An electron in a layer with an electric field: hypervirial bounds

In effective atomic units, H = −½ d²/dz² + 0.1z acts in the 1D continuum region 0 < z < 6, with ψ = 0 on both walls. The electric force is 0.1, towards the left wall. Use moments of the density to locate E, the second level, and its force on the wall at z = R = 6, meaning −∂E/∂R at fixed potential.

Bounds, including intermediate ones, are rounded outwards (lower ones down, upper ones up). Gaps come from the printed numbers.

With z = 6x and e = 72E, u = ψ obeys −u″ + Qu = eu, where Q = (216/5)x. Let ∫u² dx = 1 and w = u′(1)². For g(0) = 0, the commutator with g∂ + ∂g gives ⟨Dg⟩ = g(1)w, where Dg = ½g‴ + 2(e − Q)g′ − Q′g. So
  g = x: w = 2e − (648/5)⟨x⟩
  g = x²: w = 4e⟨x⟩ − 216⟨x²⟩
  g = x³: w = 6e⟨x²⟩ + 3 − (1512/5)⟨x³⟩
  g = x⁴: w = 8e⟨x³⟩ + 12⟨x⟩ − (1944/5)⟨x⁴⟩
  g = x⁵: w = 10e⟨x⁴⟩ + 30⟨x²⟩ − (2376/5)⟨x⁵⟩
  g = x⁶: w = 12e⟨x⁵⟩ + 60⟨x³⟩ − (2808/5)⟨x⁶⟩
  g = x⁷: w = 14e⟨x⁶⟩ + 105⟨x⁴⟩ − 648⟨x⁷⟩
  g = x⁸: w = 16e⟨x⁷⟩ + 168⟨x⁵⟩ − (3672/5)⟨x⁸⟩
If Dg > 0 inside and g(1) ≤ 0, the two sides have opposite signs, so no level has that e. Dg is linear in e, so checking two energies excludes all between. The windows below are placed knowing the levels, from local-energy bounds.

g = x − 53x² + 342x³ − 843x⁴ + 996x⁵ − 573x⁶ + 130x⁷ has g(1) = 0 and
  Dg = e(2 − 212x + 2052x² − 6744x³ + 9960x⁴ − 6876x⁵ + 1820x⁶) + 1026 − (51228/5)x + 41328x² − (689004/5)x³ + (1707042/5)x⁴ − (2366496/5)x⁵ + (1608984/5)x⁶ − 84240x⁷.
At e = 39 that is 1104 − (92568/5)x + 121356x² − (2004084/5)x³ + (3649242/5)x⁴ − (3707316/5)x⁵ + (1963884/5)x⁶ − 84240x⁷, which stays above 3.3 on 0 < x < 1, coming closest near x = 0.19.
At e = 42 that is 1110 − (95748/5)x + 127512x² − (2105244/5)x³ + (3798642/5)x⁴ − (3810456/5)x⁵ + (1991184/5)x⁶ − 84240x⁷, which stays above 0.54 on 0 < x < 1, coming closest near x = 0.60.
This excludes 39 ≤ e ≤ 42.

g = x − 12x² − 31x³ + 440x⁴ − 1263x⁵ + 1619x⁶ − 991x⁷ + 237x⁸ has g(1) = 0 and
  Dg = e(2 − 48x − 186x² + 3520x³ − 12630x⁴ + 19428x⁵ − 13874x⁶ + 3792x⁷) − 93 + (25752/5)x − 35298x² + (532572/5)x³ − 275127x⁴ + (3199968/5)x⁵ − (4546152/5)x⁶ + 642168x⁷ − (870264/5)x⁸.
At e = 47 that is 1 + (14472/5)x − 44040x² + (1359772/5)x³ − 868737x⁴ + (7765548/5)x⁵ − (7806542/5)x⁶ + 820392x⁷ − (870264/5)x⁸, which stays above 0.9 on 0 < x < 1, coming closest near x = 0.
At e = 52 that is 11 + (13272/5)x − 44970x² + (1447772/5)x³ − 931887x⁴ + (8251248/5)x⁵ − (8153392/5)x⁶ + 839352x⁷ − (870264/5)x⁸, which stays above 0.76 on 0 < x < 1, coming closest near x = 0.62.
This excludes 47 ≤ e ≤ 52.

Local-energy bounds show that the second level is the only one between e = 52 and 86, with the next Δ ≈ 49.2 higher. For each degree of g, linear programs extend chains of excluded windows inwards from those two values until the steps become small, each aimed part of the way to the known level and checked exactly. On what is left, any g with g(1) = 1 puts w between the extremes of Dg.
degree | new windows | e ≥ | e ≤ | gap/Δ | w ≥ | w ≤ | seconds
4 | 0 | 52 | 86 | 0.69 | – | – | 0.04
6 | 0 | 52 | 86 | 0.69 | – | – | 0.06
8 | 3 | 53 | 86 | 0.67 | – | – | 0.1
10 | 5 | 59 | 86 | 0.55 | – | – | 0.2
12 | 14 | 61.2 | 62.3 | 0.022 | 54.8 | 56.9 | 0.5
14 | 10 | 61.50 | 61.72 | 0.0045 | 55.34 | 55.75 | 0.5
16 | 16 | 61.614 | 61.630 | 3.3e-4 | 55.552 | 55.582 | 0.8
The best of these give 0.85575 ≤ E ≤ 0.85598, and the force w/(2R³) = w/432 lies between 0.128592 and 0.128663.

The eigenfunction has e ≈ 61.62, ⟨x⟩ ≈ 0.5222 and ⟨x²⟩ ≈ 0.3387 (uncertified), so the first relation reads w ≈ 123.24 − 67.68 ≈ 55.6.